Lowest level of a polyomino of 15 squares with free, repulsive and attractive walls

· A · · ·
B C D E F
G H I J K
L M N O ·

In the union of these 15 unit squares, a particle has the energy ∫|∇ψ|² + ∮αψ², so that ∂ψ/∂n + αψ = 0 on the boundary. Here α = −1 along the top of DEF; α = 5 along the bottom of K; and α = 0 (free, or Neumann) on every other wall. Bound the lowest eigenvalue λ, in the continuum, and decide its sign. Then bound the probabilities of some well-occupied squares.

Bounds, including those on probabilities, are rounded outwards (lower ones down, upper ones up). Gaps and the probabilities' ranges come from the printed numbers.

A constant ψ gives λ ≤ (5×1 − 1×3)/15 = 2/15. Along a straight run of squares, the energy per unit probability is at least the lowest level of an interval with the same length and end coefficients.

direction | runs | length | α at the ends | level ≥
along x | A | 1 | 0, 0 | 0
along x | BCDEF, GHIJK | 5 | 0, 0 | 0
along x | LMNO | 4 | 0, 0 | 0
along y | ACHM | 4 | 0, 0 | 0
along y | BGL | 3 | 0, 0 | 0
along y | DIN, EJO | 3 | −1, 0 | −1.010
along y | FK | 2 | −1, 5 | −0.947

No square's two runs are cheaper than D's, so slicing gives λ ≥ −1.01.

From above, try a piecewise bilinear ψ with these corner values:

 ·  2  2  ·  ·  ·
 1  2  4 13 18 20
 1  1  3  5  6  7
 1  1  1  2  1  1
 1  1  1  1  1  ·

Summed over A to O, ∫|∇ψ|² = (16 + 4 + 30 + 352 + 670 + 952 + 0 + 16 + 52 + 100 + 184 + 0 + 0 + 4 + 4)/6 = 1192/3 and ∫ψ² = (232 + 58 + 240 + 1570 + 4300 + 6328 + 36 + 88 + 298 + 490 + 598 + 36 + 36 + 58 + 58)/36 = 7213/18. The integral of ψ² is 2048/3 where α = −1 and 1 where α = 5. So λ ≤ −5046/7213 ≤ −0.6995.

Hersch's method gives each shared edge its own number p, and adds p∫ψ² over that edge to the energy on one side and −p∫ψ² on the other, which changes nothing in total. Each square then separates into intervals with these Robin coefficients at their ends (α at walls), and λ is at least the lowest square's level. The table gives each interval's two coefficients and its ground state, with rounded constants and coordinates measured within the square, and adds up the exact levels, each rounded down.

square | x ends: ground state | y ends: ground state | level ≥
A | (0, 0): 1 | (−0.64, 0): cosh(0.896(1−y)) | −0.803
B | (0, −0.72): cosh(0.965x) | (0.13, 0): cos(0.353(1−y)) | −0.931 + 0.124 = −0.807
C | (0.72, −1.36): cosh(1.41x + 0.56) | (0.69, 0.64): cos(1.09y − 0.56) | −1.998 + 1.194 = −0.804
D | (1.36, −0.44): sin(0.495x + 0.35) | (0.84, −1): cosh(1.03y + 1.2) | 0.245 − 1.053 = −0.808
E | (0.44, −0.17): cos(0.423x − 0.81) | (1.04, −1): sinh(0.994y + 1.9) | 0.178 − 0.988 = −0.810
F | (0.17, 0): cos(0.401(1−x)) | (1.12, −1): sinh(0.982y + 1.4) | 0.160 − 0.964 = −0.804
G | (0, −0.73): cosh(0.973x) | (0.32, −0.13): cos(0.373y − 0.71) | −0.948 + 0.139 = −0.809
H | (0.73, −0.57): sinh(0.493x + 0.82) | (0.52, −0.69): cosh(0.748y + 0.86) | −0.244 − 0.560 = −0.804
I | (0.57, −0.39): sinh(0.200x + 0.37) | (0.69, −0.84): cosh(0.875y + 1.1) | −0.040 − 0.767 = −0.807
J | (0.39, 0.03): cos(0.614x − 0.57) | (0.77, −1.04): cosh(1.08y + 0.89) | 0.377 − 1.169 = −0.792
K | (−0.03, 0): cosh(0.174(1−x)) | (5, −1.12): sinh(0.878y + 0.18) | −0.031 − 0.771 = −0.802
L | (0, −0.39): cosh(0.668x) | (0, −0.32): cosh(0.598y) | −0.447 − 0.358 = −0.805
M | (0.39, −0.41): cosh(0.426x + 1.6) | (0, −0.52): cosh(0.790y) | −0.182 − 0.624 = −0.806
N | (0.41, −0.23): cos(0.284x − 0.96) | (0, −0.69): cosh(0.939y) | 0.080 − 0.882 = −0.802
O | (0.23, 0): cos(0.462(1−x)) | (0, −0.77): cosh(1.01y) | 0.213 − 1.015 = −0.802

Hence λ ≥ −0.810, set by E. Subdividing tightens this. Each row below uses the optimal p on its grid for the lower bound, and Rayleigh–Ritz with piecewise biquadratic functions for the upper one. The best trial state's kinetic energy is 1.16. Graded parts grow as 1:3:5:… from both ends.

parts per side | numbers p | functions | lower | upper | gap/kinetic energy | time
1 | 21 | 79 | −0.805 | −0.784 | 1.8% | 5 ms
2 equal | 102 | 277 | −0.7970 | −0.7884 | 0.74% | 10 ms
4 graded | 444 | 1033 | −0.7924 | −0.7899 | 0.22% | 30 ms
8 graded | 1848 | 3985 | −0.79083 | −0.79019 | 0.055% | 0.1 s
16 graded | 7536 | 15649 | −0.79040 | −0.79023 | 0.015% | 0.6 s

The attraction pulls λ below zero, which the bilinear trial state is the first to prove.

Add a potential ±v where the ground state has probability P. As a trial state it gives λ(±v) ≤ λ ± vP, so with λ ≤ −0.79023, Hersch's lower bounds on λ(+v) and λ(−v) confine P.

place | v | λ(+v) ≥ | λ(−v) ≥ | proved range of P | best trial state
F | 0.05 | −0.76915 | −0.81251 | 42.1% to 44.6% | 43.4%
E | 0.1 | −0.76079 | −0.82106 | 29.4% to 30.9% | 30.1%
D | 0.1 | −0.77944 | −0.80225 | 10.7% to 12.1% | 11.4%
K | 0.2 | −0.78185 | −0.79969 | 4.1% to 4.8% | 4.5%